A particle in a polyomino of 17 squares

· · A · B C ·
· · D E F G H
· · I J K · L
M N O P Q · ·

A to Q are unit squares. Bound the lowest eigenvalue λ of the continuum −∇² in the lettered region, with ψ = 0 on its walls. Where is the coarse lower bound's slack?

Bounds are rounded outwards (lower ones down, upper ones up). Gaps come from the printed bounds.

Enlarging the region lowers λ, so the enclosing 7×4 box gives λ ≥ π²(1/49 + 1/16) ≥ 0.8182. Rounding it into a disc of the same area 17 also lowers it (Faber–Krahn), so λ ≥ 2.4048²π/17 ≥ 1.068. Along a wall-to-wall chord of length ℓ, the kinetic energy is at least π²/ℓ² per unit probability. Summed over the axis-parallel chords through a point, 1/ℓ² is 1/25 + 1/16 = 41/400 in D, F, O and Q; 1/25 + 1/9 = 34/225 in E and P; 1/16 + 1/9 = 25/144 in I and K; 1/9 + 1/9 = 2/9 in J; 1/25 + 1/4 = 29/100 in G and H; 1/16 + 1/4 = 5/16 in B; and no less in A, C, L, M and N. So λ ≥ 41π²/400 ≥ 1.011.

The inscribed 3×3 rectangle DEFIJKOPQ gives λ ≤ 2π²/9 ≤ 2.194. A better trial state mixes the normalized ground states of two rectangles, each extended by zero: u₁ on DEFIJKOPQ (3×3, level 2.194) and u₂ on BCFG (2×2, level 4.935). Where they overlap, (∫uᵢuⱼ, ∫∇uᵢ·∇uⱼ) is (0.0347, −0.242) for u₁u₂. These are rounded to the safe side, and ψ = 10u₁ + u₂ has ∫ψ² ≥ 101.694 and ∫|∇ψ|² ≤ 219.495, so λ ≤ 2.159.

Hersch's method gives each shared edge its own number p, and adds p∫ψ² over that edge to the energy on one side and −p∫ψ² on the other, which changes nothing in total. Each square then separates into intervals with these Robin coefficients at their ends (∞ at walls), and λ is at least the lowest square's level. The table gives each interval's two coefficients and its ground state, with rounded constants and coordinates measured within the square, and adds up the exact levels, each rounded down.

square | x ends: ground state | y ends: ground state | level ≥
A | (∞, ∞): sin(πx) | (−2.83, ∞): sinh(2.81(1−y)) | 9.869 − 7.894 = 1.975
B | (∞, 0.53): sin(1.85x) | (−1.44, ∞): sinh(1.20(1−y)) | 3.421 − 1.442 = 1.979
C | (−0.53, ∞): sin(1.13(1−x)) | (−0.76, ∞): sin(0.828(1−y)) | 1.284 + 0.686 = 1.970
D | (∞, −0.44): sin(1.23x) | (−0.52, 2.83): sin(0.683(1−y) + 0.24) | 1.503 + 0.467 = 1.970
E | (0.44, −0.02): cos(0.600x − 0.63) | (−0.4, ∞): sin(1.26(1−y)) | 0.359 + 1.598 = 1.957
F | (0.02, 1.38): cos(0.976x − 0.020) | (0.04, 1.44): cos(1.00y − 0.040) | 0.952 + 1.005 = 1.957
G | (−1.38, 2.06): sinh(1.34(1−x) + 0.78) | (∞, 0.76): sin(1.94y) | −1.798 + 3.777 = 1.979
H | (−2.06, ∞): sinh(1.98(1−x)) | (2.83, ∞): sin(2.43(1−y)) | −3.935 + 5.913 = 1.978
I | (∞, −0.61): sin(1.04x) | (0.42, 0.52): cos(0.932y − 0.42) | 1.082 + 0.868 = 1.950
J | (0.61, 0.46): cos(0.988x − 0.55) | (0.68, 0.4): cos(0.988y − 0.60) | 0.977 + 0.975 = 1.952
K | (−0.46, ∞): sin(1.21(1−x)) | (0.69, −0.04): cos(0.713y − 0.77) | 1.455 + 0.508 = 1.963
L | (∞, ∞): sin(πx) | (∞, −2.83): sinh(2.81y) | 9.869 − 7.894 = 1.975
M | (∞, −2.83): sinh(2.81x) | (∞, ∞): sin(πy) | −7.894 + 9.869 = 1.975
N | (2.83, −2.81): sinh(2.81x + 2.8) | (∞, ∞): sin(πy) | −7.896 + 9.869 = 1.973
O | (2.81, −0.55): sin(0.635x + 0.22) | (∞, −0.42): sin(1.25y) | 0.402 + 1.551 = 1.953
P | (0.55, 0.61): cos(1.03x − 0.49) | (∞, −0.68): sin(0.949y) | 1.055 + 0.900 = 1.955
Q | (−0.61, ∞): sin(1.04(1−x)) | (∞, −0.69): sin(0.935y) | 1.082 + 0.874 = 1.956

Hence λ ≥ 1.950, set by I. Subdividing tightens this. Each row below uses the optimal p on its grid for the lower bound, and Rayleigh–Ritz with piecewise biquadratic functions for the upper one. Graded parts grow as 1:3:5:… from both ends.

parts per side | numbers p | functions | lower | upper | gap/upper | time
1 | 21 | 43 | 1.957 | 2.091 | 6.4% | 10 ms
2 equal | 110 | 221 | 2.015 | 2.077 | 3.0% | 30 ms
4 equal | 492 | 985 | 2.045 | 2.073 | 1.4% | 60 ms
8 equal | 2072 | 4145 | 2.059 | 2.071 | 0.58% | 0.2 s
8 graded | 2072 | 4145 | 2.0635 | 2.0697 | 0.30% | 0.2 s
16 graded | 8496 | 16993 | 2.0677 | 2.0695 | 0.087% | 1.0 s

The certificate's 1.950 closes 88% of the gap between Faber–Krahn's 1.068 and the upper bound 2.0695.

With undivided squares, the best p makes all 17 levels equal, and their Lagrange multipliers act as probabilities. On the best trial state the 17 inequalities have a total slack of 2.0695 − 1.957 ≈ 0.11. The shares, uncertified, are:

square | multiplier | trial probability | slack
J | 31.7% | 34.1% | 1.9%
E | 12.6% | 12.5% | 6.0%
K | 11.7% | 11.9% | 6.5%
I | 9.8% | 11.0% | 1.2%
P | 8.9% | 10.4% | 0.2%
F | 10.8% | 7.2% | 56.1%
D | 4.0% | 4.1% | 9.0%
O | 3.7% | 3.9% | 8.4%
Q | 2.8% | 3.3% | <0.1%
G | 1.6% | 0.6% | 4.2%
B | 1.3% | 0.5% | 3.9%
C | 0.8% | 0.3% | 0.1%
A | 0.1% | 0.1% | 1.2%
N | 0.1% | 0.1% | 1.1%
the other three together | 0.1% | <0.1% | 0.2%